Bounds on the spin states of a dimer of face-sharing t₂g ions with nine electrons

The cluster has six orbitals and nine electrons, with model parameters in eV:
- ions A and B: orbitals a, e and e′ at ε = 0, with e and e′ raised by 0.5; U = 5, J = 0.8
Each atom has Σ εᵢnᵢ + U Σ nᵢ↑nᵢ↓, plus Kanamori's (U − 5J/2)nᵢnⱼ − 2J Sᵢ·Sⱼ + J(c†ᵢ↑c†ᵢ↓cⱼ↓cⱼ↑ + h.c.) for each pair of its orbitals. The hopping −t Σσ (c†ᵢσ cⱼσ + h.c.) has t = 0.4 for A(a)–B(a); t = −0.1 for A(e)–B(e) and A(e′)–B(e′).

E(S) is this finite model's lowest energy with total spin S, measured from 56.1 eV, the rounded minimum without hopping. Which spin is lowest, and how much of the Hilbert space does a proof need?

Bounds are rounded outwards (lower ones down, upper ones up, after a tiny safety margin that can shift even round values). Unless stated otherwise, differences and percentages come from the printed numbers, and those marked ≤ are rounded up.

Write n(s) for an atom with n electrons and spin s. The atomic multiplets used below are
- A and B: 3(1/2) at 11.057 and 12.943; 4(1) at 20.6 and 21.1; 4(0) at 22.2, 22.7, 22.764 and 25.036; 5(1/2) at 35.5 and 36; 6(0) at 53

Sort the states of spin S into classes by the multiplet on each atom, merging classes that differ by a symmetry of the bond pattern. If a state's parts have lengths xₖ, then ⟨H⟩ ≥ Σ fₖxₖ² − 2Σ τₖₗxₖxₗ, where fₖ is class k's atomic energy and τₖₗ, for l < k, is the norm of the hopping between two classes. So this comparison matrix's lowest eigenvalue bounds E(S) from below. H also conserves the parity of the electron count in each of {A(a), B(a)}, {A(e), B(e)} and {A(e′), B(e′)}, so each parity sector can have its own matrix, and E(S) is at least the least of their bounds. Numerically a lowest state lies in (even, odd, even) for S = 1/2 and 3/2. There the matrix has eight classes for S = 1/2 and two classes for S = 3/2. Hopping within a class lowers f by the amount shown.

class | A B | f | τ to earlier rows, S = 1/2 | τ to earlier rows, S = 3/2 | x² at the bound, S = 3/2 | true weight
1 | 5(1/2) 4(1) | 0 | 0.0500 within | 0.100 within | 1.000 | 1.000
2 | 5(1/2) 4(1) | 1 | 0.0500 within | 0.100 within | <10⁻⁵ | <10⁻⁵
3 | 5(1/2) 4(0) | 1.6 | 0.122 to 1, 0.100 within | no such state | – | –
4 | 5(1/2) 4(0) | 2.164 | 0.0639 to 1, 0.331 to 2, 0.0522 to 3, 0.0272 within | no such state | – | –
5 | 5(1/2) 4(0) | 2.6 | 0.0866 to 2, 0.191 to 4, 0.0500 within | no such state | – | –
6 | 5(1/2) 4(0) | 4.436 | 0.0585 to 1, 0.361 to 2, 0.0477 to 3, 0.0249 to 4, 0.209 to 5, 0.0228 within | no such state | – | –
7 | 6(0) 3(1/2) | 7.957 | 0.107 to 1, 0.237 to 2, 0.0875 to 3, 0.0784 to 4, 0.137 to 5, 0.00601 to 6 | no such state | – | –
8 | 6(0) 3(1/2) | 9.843 | 0.0594 to 1, 0.428 to 2, 0.0485 to 3, 0.0338 to 4, 0.247 to 5, 0.0877 to 6 | no such state | – | –

With their entries unrounded, the matrices' lowest eigenvalues are at least −0.0654 and −0.1001. Next, keep all states below a cut in f. Alone they give an upper bound. Keeping their coupling to the rest, whose own block is replaced by floors from its comparison matrix, gives a lower bound. For S = 3/2 the cuts keep 14, 18 and 20 of 20 states. The last row is a verified diagonalization, and the others took 0.2 s in all.

method | E(1/2) | E(3/2)
classes by charge alone | ≥ −0.103 | ≥ −0.131
classes by multiplet | ≥ −0.066 | ≥ −0.101
classes by multiplet and parity | ≥ −0.066 | ≥ −0.101
cut at 1 eV | [−0.066, −0.049] | [−0.101, −0.099]
cut at 3 eV | [−0.065, −0.061] | [−0.101, −0.099]
cut at 6 eV | [−0.065, −0.061] | [−0.101, −0.099]
all states | [−0.0641, −0.0640] | [−0.1001, −0.0999]

For S = 3/2 the multiplet bound in the sector shown is tight to 10⁻⁶ eV before rounding. The ground state is a quartet, and the doublet is 35.8 to 36.1 meV higher. Given its upper bound, the rows down to classes by multiplet already exclude the other spin shown.

With every hopping scaled, the bound by multiplet and parity and a numerical eigenvector give these brackets.

factor | E(1/2) | E(3/2) | width/|E(3/2)|
0.25 | [−0.01339, −0.01336] | [−0.02501, −0.02499] | ≤0.09%
0.5 | [−0.02861, −0.02848] | [−0.05001, −0.04999] | ≤0.05%
1.5 | [−0.1131, −0.1066] | [−0.19396, −0.19395] | ≤0.01%
2 | [−0.306, −0.156] | [−0.43596, −0.43595] | ≤0.01%